Forces and potentials from energy bounds for ¹A₁, ³B₂ and ¹B₂ in Be₂H⁷⁺ (isosceles triangle with apex angle 90°, R = 0.5 bohr)

Two electrons move in the continuum around fixed nuclei: Be(1) and Be(2) are each a distance R from H, at an angle of 90°, where R = 0.5. In atomic units Ĥ = h₁ + h₂ + 1/r₁₂, with h = −∇²/2 − 4/r_Be(1) − 1/r_H − 4/r_Be(2). Energies omit the nuclear repulsion, 2·4/0.5 + 16/0.707 ≈ 38.63. The point group is C2v, with Be(1) at (0, 0.35, −0.04), H at (0, 0, 0.31) and Be(2) at (0, −0.35, −0.04). In each of the sectors ¹A₁ (totally symmetric), ³B₂ (transforming like y) and ¹B₂, the levels are E₀ ≤ E₁ ≤ …, with each multiplet counted once. What does an enclosure of E₀ prove about the exact state?

Bounds are rounded outwards (lower ones and ρ down, upper ones up), and the factor 2λ + 2c − s is rounded up. Relative widths come from the printed numbers.

Certified lower bounds on the levels of h include −17.220 (1a₁), −12.956 (1b₂), −8.089 (2a₁), −4.921 (2b₂) and −4.632 (3b₂). Their sums bound the levels of Ĥ, as the repulsion is positive. Bazley's projection, 1/r₁₂ ≥ (Q r₁₂ Q)⁻¹ with Q spanned by the pairs of 20 orbitals, restores part of it:

sector | some low configurations without repulsion | Bazley's E₀ ≥ | Bazley's E₁ ≥
¹A₁ | (1a₁)² −34.440, (1b₂)² −25.912, 1a₁ 2a₁ −25.309 | −32.411 | −24.121
³B₂ | 1a₁ 1b₂ −30.176, 1a₁ 2b₂ −22.141, 1a₁ 3b₂ −21.852 | −28.821 | −21.321
¹B₂ | 1a₁ 1b₂ −30.176, 1a₁ 2b₂ −22.141, 1a₁ 3b₂ −21.852 | −27.812 | −21.261

A normalized ψ of K correlated Gaussians has λ = ⟨Ĥ⟩ and r = (Ĥ − λ)ψ. Even with half its kinetic energy, h is certified to stay above −26. So with T the electrons' kinetic energy and any s > 0, Ĥ + c ≥ (T + s)/2 for c = 52 + s/2. Given ρ ≤ E₁ and μ ≥ ⟨r|(Ĥ + c)⁻¹|r⟩, the weighted Temple inequality bounds λ − E₀ by ε = μ(ρ + c)/(ρ − λ). Where Bazley's bound on E₀ is closer, ε is the distance to that. The part χ of ψ orthogonal to the exact state lies above ρ and has ⟨χ|Ĥ − E₀|χ⟩ ≤ ε, so ‖χ‖² ≤ b = ε/(ρ − λ) and ⟨χ|T|χ⟩ ≤ τ = 2ε + (2λ + 2c − s)b. By hydrogen's inequality ⟨χ|1/r|χ⟩ ≤ ‖χ‖‖∇χ‖, its 1/r₁₂ is at most √(bτ), and its Σ1/r over both electrons twice that. For an operator A ≥ 0, √⟨A⟩ obeys the triangle inequality, so the exact mean lies between the two values (√⟨ψ|A|ψ⟩ ± √⟨χ|A|χ⟩)², once the larger is divided by 1 − b. Each step is rounded outwards, with μ covering the rounding of λ, and each ± has one more unit in its last digit for the rounding of the root before it.

¹A₁ has ρ = −24.121, s = 10 and c = 57. Some smaller bases give:

K | λ | μ | ε | b | τ | √(T in ψ) ± √τ | exact T
32 | −32.2832 | 0.00258 | 0.0104 | 0.00128 | 0.0713 | 3.904 ± 0.269 | [13.2, 17.5]
64 | −32.28412 | 0.000265 | 0.00107 | 0.000132 | 0.00735 | 3.9041 ± 0.0859 | [14.5, 16.0]
128 | −32.2842053 | 2.46×10⁻⁵ | 0.0000991 | 1.22×10⁻⁵ | 0.000680 | 3.9041 ± 0.0262 | [15.03, 15.45]

At K = 256 (46 s), λ = −32.2842126 and μ = 3.55×10⁻⁶. Rounding up, ε = 0.0000143, b = 0.0000143/8.1632126 = 1.76×10⁻⁶, τ = 2·0.0000143 + 39.44·1.76×10⁻⁶ = 9.81×10⁻⁵ and √(bτ) = 1.32×10⁻⁵.

A | mean in ψ | its root ± √(bound in χ) | exact mean | relative width
T | 15.242011 | 3.90410 ± 0.00992 | [15.16, 15.32] | 1.0%
1/r₁₂ | 2.046984 | 1.43073 ± 0.00365 | [2.036, 2.058] | 1.1%
Σ1/r_Be(1) | 5.624976 | 2.37170 ± 0.00515 | [5.600, 5.650] | 0.89%
Σ1/r_H | 4.573397 | 2.13855 ± 0.00515 | [4.551, 4.596] | 0.98%

³B₂ has ρ = −21.321, s = 10 and c = 57. Some smaller bases give:

K | λ | μ | ε | b | τ | √(T in ψ) ± √τ | exact T
32 | −28.79492 | 0.00175 | 0.00836 | 0.00112 | 0.0688 | 4.468 ± 0.264 | [17.6, 22.5]
64 | −28.795518 | 0.000161 | 0.000769 | 0.000103 | 0.00632 | 4.4684 ± 0.0796 | [19.2, 20.7]
128 | −28.7955676 | 1.88×10⁻⁵ | 0.0000898 | 1.21×10⁻⁵ | 0.000742 | 4.4684 ± 0.0274 | [19.72, 20.22]

At K = 256 (49 s), λ = −28.7955731 and μ = 3.03×10⁻⁶. Rounding up, ε = 0.0000145, b = 0.0000145/7.4745731 = 1.94×10⁻⁶, τ = 2·0.0000145 + 46.41·1.94×10⁻⁶ = 0.000120 and √(bτ) = 1.53×10⁻⁵.

A | mean in ψ | its root ± √(bound in χ) | exact mean | relative width
T | 19.96667 | 4.4684 ± 0.0111 | [19.86, 20.07] | 1.1%
1/r₁₂ | 1.359654 | 1.16604 ± 0.00393 | [1.350, 1.369] | 1.4%
Σ1/r_Be(1) | 5.757936 | 2.39957 ± 0.00555 | [5.731, 5.785] | 0.94%
Σ1/r_H | 4.058413 | 2.01455 ± 0.00555 | [4.036, 4.081] | 1.1%

¹B₂ has ρ = −21.261, s = 10 and c = 57. Some smaller bases give:

K | λ | μ | ε | b | τ | √(T in ψ) ± √τ | exact T
32 | −27.5695 | 0.00292 | 0.0166 | 0.00264 | 0.163 | 4.286 ± 0.405 | [15.0, 22.1]
64 | −27.57058 | 0.000313 | 0.00178 | 0.000283 | 0.0174 | 4.286 ± 0.133 | [17.2, 19.6]
128 | −27.570689 | 3.40×10⁻⁵ | 0.000193 | 3.06×10⁻⁵ | 0.00189 | 4.2863 ± 0.0436 | [18.00, 18.75]

At K = 256 (48 s), λ = −27.5707002 and μ = 5.50×10⁻⁶. Rounding up, ε = 0.0000312, b = 0.0000312/6.3097002 = 4.95×10⁻⁶, τ = 2·0.0000312 + 48.86·4.95×10⁻⁶ = 0.000305 and √(bτ) = 3.89×10⁻⁵.

A | mean in ψ | its root ± √(bound in χ) | exact mean | relative width
T | 18.37269 | 4.2863 ± 0.0176 | [18.22, 18.53] | 1.7%
1/r₁₂ | 2.468898 | 1.57127 ± 0.00625 | [2.449, 2.489] | 1.6%
Σ1/r_Be(1) | 5.542108 | 2.35417 ± 0.00884 | [5.500, 5.584] | 1.5%
Σ1/r_H | 4.075426 | 2.01877 ± 0.00884 | [4.039, 4.112] | 1.8%

The total energy E is E₀ ∈ [λ − ε, λ] plus the centres' own [38.6274, 38.6275]. The virial theorem gives the force on a uniform stretch, −R dE/dR = E + ⟨T⟩:

state | E | E + ⟨T⟩ | dE/dR | the frame tends to
¹A₁ | [6.3431, 6.3433] | [21.5031, 21.6633] | [−43.33, −43.00] | expand
³B₂ | [9.8318, 9.8320] | [29.6918, 29.9020] | [−59.81, −59.38] | expand
¹B₂ | [11.0566, 11.0568] | [29.2766, 29.5868] | [−59.18, −58.55] | expand

The exact means are ordered (with overlapping ones in braces) as follows.
T: ¹A₁ < ¹B₂ < ³B₂
1/r₁₂: ³B₂ < ¹A₁ < ¹B₂
Σ1/r_Be(1): ¹B₂ < ¹A₁ < ³B₂
Σ1/r_H: {³B₂, ¹B₂} < ¹A₁